Lower bounds from smaller clusters, for charges (−2, +2, +2, −1) of masses (3, 1.5, 1.5, 1)

Four point charges move in continuous three-dimensional space, with H = Σ pᵢ²/2mᵢ + Σᵢ<ⱼ qᵢqⱼ/rᵢⱼ and ħ = 1. Particles 1 to 4 have charges −2, +2, +2, −1 and masses 3, 1.5, 1.5, 1. E is the bottom of the spectrum, at zero total momentum, with identical particles symmetric in space. Labels such as 12 name groups of particles. Bound E by splitting H.

Bounds are rounded outwards (lower ones down, upper ones up). Gaps, and percentages of them, come from the printed numbers.

If H is split into pieces, E is at least the sum of their ground energies. An attraction −g/r with kinetic energy νk²/2, where the momentum k is conjugate to the separation, has the ground energy −g²/(2ν). An isolated pair has ν = 1/mᵢ + 1/mⱼ:
attracting pairs | g | ν | energy alone
12, 13 | 4 | 1 | −8
24, 34 | 2 | 5/3 | −1.2

Drop the repulsions (14, 23) and divide each particle's kinetic energy equally among its attractions. Rounded down, the pairs get ν₁₂ = ν₁₃ = 0.5; ν₂₄ = ν₃₄ = 5/6, so E ≥ −½[2 × 16/0.5 + 2 × 4/(5/6)] = −36.800. Better, particle 1 gives 0.5 to 12 and 0.5 to 13; 2 gives all to 12; 3 gives all to 13; 4 gives 0.5 to 24 and 0.5 to 34. Then ν₁₂ = ν₁₃ = 5/6; ν₂₄ = ν₃₄ = 0.5, and E ≥ −½[2 × 16/(5/6) + 2 × 4/0.5] = −27.200.

At zero total momentum p₁ can be eliminated, and any combination Σcₙpₙ with cⱼ − cᵢ = 1 (and c₁ = 0) is conjugate to the separation of i and j. A semidefinite program picks
k₁₂ = p₂ + 0.19p₃ + 0.38p₄, ν₁₂ = 0.927
k₁₃ = 0.19p₂ + p₃ + 0.38p₄, ν₁₃ = 0.927
k₂₄ = −0.2p₂ + 0.06p₃ + 0.8p₄, ν₂₄ = 0.82
k₃₄ = 0.06p₂ − 0.2p₃ + 0.8p₄, ν₃₄ = 0.82
To three decimals, Σνk² is 0.996p₂² + 0.996p₃² + 1.317p₄² + 0.665p₂·p₃ + 0.655p₂·p₄ + 0.655p₃·p₄, and twice the kinetic energy is p₂² + p₃² + 1.333p₄² + 0.667p₂·p₃ + 0.667p₂·p₄ + 0.667p₃·p₄. Unrounded, the latter minus the former is positive semidefinite. So E ≥ −½[2 × 16/0.927 + 2 × 4/0.82] ≥ −22.139.

A triple can also keep part of a repulsion. Each takes a positive part of the kinetic form, which fixes its three ν (rounded here, with their shares of the isolated values; the rest of each is spent in triples that lack that pair). Its energy is at least inf (hφ)/φ for its Hamiltonian h and any φ > 0 (Barta). Here log φ is a polynomial of 255 terms in compactified distances, and Bernstein expansions verify the infimum. With optimized shares:
123: potential −3.36/r₁₂ − 3.36/r₁₃ + 3.64/r₂₃, with ν₁₂ = 0.7961 (80%), ν₁₃ = 0.7961 (80%), ν₂₃ = 0.8357 (63%). Its pair 12 alone would have −7.091, and the triple is above −7.1753.
124 (and likewise 134): potential −0.64/r₁₂ − 1.3/r₂₄ + 1/r₁₄, with ν₁₂ = 0.1990 (20%), ν₂₄ = 0.6737 (40%), ν₁₄ = 0.1869 (14%). Its pair 24 alone would have −1.254, and the triple is above −1.2643.
234: potential −0.7/r₂₄ − 0.7/r₃₄ + 0.36/r₂₃, with ν₂₄ = 0.6183 (37%), ν₃₄ = 0.6183 (37%), ν₂₃ = 0.0048 (0.36%). Its pair 24 alone would have −0.3962, and the triple is above −0.7268.
So E ≥ −7.1753 − 2 × 1.2643 − 0.7268 ≥ −10.431.

From above, 200 correlated Gaussians give E ≤ −9.656, in ball arithmetic. Relative to that energy:
pieces | E ≥ | gap | seconds
pairs, equal shares | −36.800 | 281% | –
pairs, tuned shares | −27.200 | 182% | –
pairs, mixed momenta | −22.139 | 129% | 0.02
triples | −10.431 | 8.0% | 83
Thus −10.431 ≤ E ≤ −9.656, from the row for triples. Triples close 94% of the gap that pairs leave.

The rest is uncertified. The triples' own trial energies add up to −10.316, so up to about 15% of their gap comes from bounding them, and the rest from the splitting. With the repulsions dropped, the best triples would give about −21.7. In the Gaussian state the repulsion is 2.00 (14) and 5.20 (23), or 58% of the pairs' gap of 12.483. Each triple's mean in that state exceeds its bound. The last column is the loss, relative to |E|, of the best splitting without that triple and its copies.
triple | mean | excess, over all copies | loss without it
123 | −6.9713 | 0.2040 | 68%
124 (×2) | −1.0572 | 0.4142 | 25%
234 | −0.5712 | 0.1556 | 4.5%

The relaxations' optimal ⟨1/r⟩, beside the Gaussian state's:
pairs | coupling | pairs' optimum | triples' optimum | Gaussians
12, 13 | −4 | 4.31 | 2.6 | 2.76
14 | +2 | dropped | 0.81 | 1.00
23 | +4 | dropped | 0.96 | 1.30
24, 34 | −2 | 2.44 | 1.3 | 1.10